Overlapping pair projectors on an open chain of eight sites

Each site has d states, and Pᵢⱼ projects two sites on the pair state (i,j) = Σₖ|kk⟩/√d. Enclose the lowest eigenvalue E₀ of
  (a) H = −P₁₂ − 4P₂₃ − 4P₃₄ − 2P₄₅ − 4P₅₆ − P₆₇ − P₇₈, with d = 5
  (b) H = −P₁₂ − P₂₃ − P₃₄ − P₄₅ − P₅₆ − P₆₇ − P₇₈, with d = 3
  (c) H = −P₁₂ − 2P₂₃ − 2P₃₄ − 3P₄₅ − 2P₅₆ − 2P₆₇ − P₇₈, with d = 4
  (d) H = −4P₁₂ − 4P₂₃ − 4P₃₄ − 3P₄₅ − 4P₅₆ − 4P₆₇ − 4P₇₈, with d = 3

Bounds, including intermediate ones, are rounded outwards (lower ones down, upper ones up). Percentages come from the rounded numbers as printed.

(a) Giving each term its own lowest eigenvalue, E₀ ≥ −17. Two projectors that share a site obey PP′P = P/d², so their ranges overlap by 1/d. Divide each bond's coupling into weights w for its two ends. Around one site, Σ wP is then at most the top eigenvalue of the Gram matrix with diagonal w and other entries √(ww′)/d. That matrix is diagonal plus rank one, so a number λ, no less than any w, is at least that eigenvalue if Σ w/(dλ − (d − 1)w) ≤ 1. Split −H into the left sides of
  P₁₂ + P₂₃ ≤ 1.2, as 1/2 + 1/2 = 1
  3P₂₃ + 4P₃₄ ≤ 4.36, as 3/9.8 + 4/5.8 ≤ 0.9958
  2P₄₅ + 3P₅₆ ≤ 3.2, as 2/8 + 3/4 = 1
  P₅₆ + (1/2)P₆₇ ≤ 1.04, as 1/1.2 + 0.5/3.2 ≤ 0.9896
  (1/2)P₆₇ + P₇₈ ≤ 1.04, as 0.5/3.2 + 1/1.2 ≤ 0.9896
So E₀ ≥ −10.84.

For an upper bound, take 2a + b with a = (1,2)(3,4)(5,6)(7,8), b = (1,4)(2,3)(5,6)(7,8). Two such products, drawn together, form loops, and overlap by d^(loops − pairs). Pᵢⱼ multiplies that by 1 if i and j are an odd number of steps apart on a loop, by 1/d if an even number, and by 1/d² if on different loops. So
  ⟨a|H|a⟩ = −(10 + 7/25) = −257/25
  ⟨a|b⟩ = 1/5, ⟨a|H|b⟩ = −(1/5)(14 + 3/25) = −353/125
  ⟨b|H|b⟩ = −(9 + 8/25) = −233/25
and ⟨H⟩ = [4·(−257/25) + 4·(−353/125) − 233/25]/[4 + 4·(1/5) + 1] = −7717/725 ≤ −10.6441.

Hence −10.84 ≤ E₀ ≤ −10.6441, a gap of 2.0% of the trial energy's depth below the spectrum's mean (at −17/25).

(b) Term by term, E₀ ≥ −7. Split −H into the left sides of
  P₁₂ + (1/2)P₂₃ ≤ 1.1, as 1/1.3 + 0.5/2.3 ≤ 0.9867
  (1/2)P₂₃ + (1/2)P₃₄ ≤ 2/3, as 0.5/1 + 0.5/1 = 1
  (1/2)P₃₄ + (1/2)P₄₅ ≤ 2/3, as 0.5/1 + 0.5/1 = 1
  (1/2)P₄₅ + (1/2)P₅₆ ≤ 2/3, as 0.5/1 + 0.5/1 = 1
  (1/2)P₅₆ + (1/2)P₆₇ ≤ 2/3, as 0.5/1 + 0.5/1 = 1
  (1/2)P₆₇ + P₇₈ ≤ 1.1, as 0.5/2.3 + 1/1.3 ≤ 0.9867
So E₀ ≥ −73/15 ≥ −4.8667.

For an upper bound, take 3a + b + c with a = (1,2)(3,4)(5,6)(7,8), b = (1,2)(3,4)(5,8)(6,7), c = (1,2)(3,6)(4,5)(7,8). So
  ⟨a|H|a⟩ = −(4 + 3/9) = −13/3
  ⟨a|b⟩ = 1/3, ⟨a|H|b⟩ = −(1/3)(5 + 2/9) = −47/27
  ⟨a|c⟩ = 1/3, ⟨a|H|c⟩ = −(1/3)(5 + 2/9) = −47/27
  ⟨b|H|b⟩ = −(3 + 4/9) = −31/9
  ⟨b|c⟩ = 1/9, ⟨b|H|c⟩ = −(1/9)(6 + 1/9) = −55/81
  ⟨c|H|c⟩ = −(3 + 4/9) = −31/9
and ⟨H⟩ = [9·(−13/3) + 6·(−47/27) + 6·(−47/27) − 31/9 + 2·(−55/81) − 31/9]/[9 + 6·(1/3) + 6·(1/3) + 1 + 2·(1/9) + 1] = −5519/1233 ≤ −4.4760.

Hence −4.8667 ≤ E₀ ≤ −4.4760, a gap of 11% of the trial energy's depth below the spectrum's mean (at −7/9). Numerically (uncertified) E₀ ≈ −4.5770, so the lower bound has 74% of the slack.

(c) Term by term, E₀ ≥ −13. Split −H into the left sides of
  P₁₂ + (3/2)P₂₃ ≤ 1.65, as 1/3.6 + 1.5/2.1 ≤ 0.9921
  (1/2)P₂₃ + (1/2)P₃₄ ≤ 0.625, as 0.5/1 + 0.5/1 = 1
  (3/2)P₃₄ + 2P₄₅ ≤ 2.25, as 1.5/4.5 + 2/3 = 1
  P₄₅ + P₅₆ ≤ 1.25, as 1/2 + 1/2 = 1
  P₅₆ + P₆₇ ≤ 1.25, as 1/2 + 1/2 = 1
  P₆₇ + P₇₈ ≤ 1.25, as 1/2 + 1/2 = 1
So E₀ ≥ −8.275.

For an upper bound, take 4a + b with a = (1,8)(2,3)(4,5)(6,7), b = (1,2)(3,8)(4,5)(6,7). So
  ⟨a|H|a⟩ = −(7 + 6/16) = −59/8
  ⟨a|b⟩ = 1/4, ⟨a|H|b⟩ = −(1/4)(8 + 5/16) = −133/64
  ⟨b|H|b⟩ = −(6 + 7/16) = −103/16
and ⟨H⟩ = [16·(−59/8) + 8·(−133/64) − 103/16]/[16 + 8·(1/4) + 1] = −2257/304 ≤ −7.4243.

Hence −8.275 ≤ E₀ ≤ −7.4243, a gap of 13% of the trial energy's depth below the spectrum's mean (at −13/16).

(d) Term by term, E₀ ≥ −27. Split −H into the left sides of
  4P₁₂ + (5/2)P₂₃ ≤ 4.55, as 4/5.65 + 2.5/8.65 ≤ 0.9970
  (3/2)P₂₃ + 2P₃₄ ≤ 2.38, as 1.5/4.14 + 2/3.14 ≤ 0.9993
  2P₃₄ + (3/2)P₄₅ ≤ 2.38, as 2/3.14 + 1.5/4.14 ≤ 0.9993
  (3/2)P₄₅ + (5/2)P₅₆ ≤ 2.82, as 1.5/5.46 + 2.5/3.46 ≤ 0.9973
  (3/2)P₅₆ + P₆₇ ≤ 1.73, as 1.5/2.19 + 1/3.19 ≤ 0.9985
  3P₆₇ + 4P₇₈ ≤ 4.76, as 3/8.28 + 4/6.28 ≤ 0.9993
So E₀ ≥ −18.62.

For an upper bound, take 3a + b + c with a = (1,2)(3,4)(5,6)(7,8), b = (1,2)(3,4)(5,8)(6,7), c = (1,4)(2,3)(5,6)(7,8). So
  ⟨a|H|a⟩ = −(16 + 11/9) = −155/9
  ⟨a|b⟩ = 1/3, ⟨a|H|b⟩ = −(1/3)(20 + 7/9) = −187/27
  ⟨a|c⟩ = 1/3, ⟨a|H|c⟩ = −(1/3)(20 + 7/9) = −187/27
  ⟨b|H|b⟩ = −(12 + 15/9) = −41/3
  ⟨b|c⟩ = 1/9, ⟨b|H|c⟩ = −(1/9)(24 + 3/9) = −73/27
  ⟨c|H|c⟩ = −(12 + 15/9) = −41/3
and ⟨H⟩ = [9·(−155/9) + 6·(−187/27) + 6·(−187/27) − 41/3 + 2·(−73/27) − 41/3]/[9 + 6·(1/3) + 6·(1/3) + 1 + 2·(1/9) + 1] = −7313/411 ≤ −17.7931.

Hence −18.62 ≤ E₀ ≤ −17.7931, a gap of 5.6% of the trial energy's depth below the spectrum's mean (at −3). Numerically E₀ ≈ −18.0102, so the lower bound has 74% of the slack.